The first gap of a non-separable three-dimensional optical lattice, without searching the zone

An atom in the infinite continuum has H = −(∂x² + ∂y² + ∂z²) + V, of period 2π in each coordinate, with

V = −0.6 C₁ − 0.4 C₂ − 0.4 C₃ − 0.2 C₄ + 0.1 C₅
C₁ = cos x
C₂ = cos y
C₃ = cos z
C₄ = cos x cos y
C₅ = cos x cos z

All quantities are dimensionless, and Eₙ(k) is the nth Bloch level. Bound Δ = min E₂(k) − max E₁(k).

Bounds are rounded outwards (lower ones down, upper ones up). Percentages and bounds on Δ come from the printed numbers.

First compare with separable potentials. For factors in [−1, 1], a product falls short of 1 by at most the sum of their shortfalls, and is at most the mean of their squares. Both bounds are exact at the origin:

−1 + cos x + cos y ≤ C₄ ≤ 1/2 + (1/4) cos 2x + (1/4) cos 2y
−1 + cos x + cos z ≤ C₅ ≤ 1/2 + (1/4) cos 2x + (1/4) cos 2z
V ≥ V₋ = −0.2 − 0.5 cos x − 0.05 cos 2x − 0.4 cos y − 0.05 cos 2y − 0.3 cos z
V ≤ V₊ = 0.25 − 0.8 cos x + 0.025 cos 2x − 0.6 cos y − 0.4 cos z + 0.025 cos 2z

Their bands are sums of one-dimensional bands, whose edges are periodic or antiperiodic levels. Leaving out the constants:

axis | V₋: band 1 starts above | V₋: band 2 starts above | V₊: band 1 ends below
x | −0.118 | 0.470 | −0.211
y | −0.078 | 0.432 | −0.088
z | −0.044 | 0.387 | 0.035

So E₁ ≤ 0.25 − 0.211 − 0.088 + 0.035 = −0.014 and, exciting along z, E₂ ≥ −0.2 − 0.118 − 0.078 + 0.387 = −0.009. That proves Δ ≥ 0.005.

Next put walls at x, y, z = ±π. Every Bloch state is allowed by free (Neumann) walls, and every state within hard (Dirichlet) walls obeys any Bloch condition. So at all k, E₂ is at least the second free level N₂, and E₁ at most the first hard level D₁. The box's states separate by parity. Term by term V ≥ −(0.6×1 + 0.4×1 + 0.4×1 + 0.2×1 + 0.1×1) = −1.7, and subdividing the cell proves V ≥ v = −1.51.

The factor cosⁿ(x/2) vanishes on the walls, and has ⟨−∂x²⟩ = n²/(8n − 4) and ⟨cos hx⟩ = n!²/[(n − h)!(n + h)!]. The product with n = 2, 2 and 1 has kinetic energy 1/3 + 1/3 + 1/4, and ⟨C₁⟩ = 2/3, ⟨C₂⟩ = 2/3, ⟨C₃⟩ = 1/2, ⟨C₄⟩ = 4/9 and ⟨C₅⟩ = 1/3. So D₁ ≤ −0.005.

N₂ is the least of the second all-even free level and the other parities' lowest ones.

In large bases of sines and cosines, Ritz's method and a Schur complement, with V ≥ −1.51 on the omitted functions, give:

walls | first function | its energy | lowest level | second level
free | 1 | 0 | [−0.332, −0.331] | [0.767, 0.768]
free | sin(z/2) | 0.45 | [0.13432, 0.13433] | –
free | sin(y/2) | 0.45 | [0.240, 0.241] | –
free | sin(x/2) | 0.55 | [0.354, 0.355] | –
free | sin(y/2) sin(z/2) | 0.9 | [0.712, 0.713] | –
free | sin(x/2) sin(z/2) | 1.025 | [0.879, 0.880] | –
free | sin(x/2) sin(y/2) | 0.95 | [0.810, 0.811] | –
free | sin(x/2) sin(y/2) sin(z/2) | 1.425 | [1.339, 1.340] | –
hard | cos(x/2) cos(y/2) cos(z/2) | 0.025 | [−0.06358, −0.06357] | –

So N₂ ≥ 0.13432, from the sin(z/2) level, D₁ ≤ −0.06357, and Δ ≥ 0.19789. Conversely, E₂ ≤ 0.13433 at k = (0, 0, 1/2) and E₁ ≥ −0.06358 at (1/2, 1/2, 1/2), so Δ ≤ 0.19791. Reflected in the walls, a box's states are Bloch states, and here the walls lose nothing within the precision. Smaller bases, with at least one function for each level, fall short of that upper bound on Δ as follows.

kinetic energy up to | free functions | N₂ ≥ | D₁ ≤ | Δ ≥ | relative shortfall | time
1 | 11 | −0.56 | 0.03 | −0.59 | 398% | 61 ms
2.5 | 35 | 0.127 | 0.026 | 0.101 | 49% | 0.2 s
5 | 78 | 0.1334 | −0.0630 | 0.1964 | 0.76% | 57 ms
10 | 184 | 0.13431 | −0.06357 | 0.19788 | 0.015% | 78 ms

Moving one pair of walls to 0 and 2π gives N₂ ≥ −0.269 and D₁ ≤ 0.579 for x; N₂ ≥ −0.245 and D₁ ≤ 0.451 for y; N₂ ≥ −0.213 and D₁ ≤ 0.271 for z. Each of these fails to separate the bands.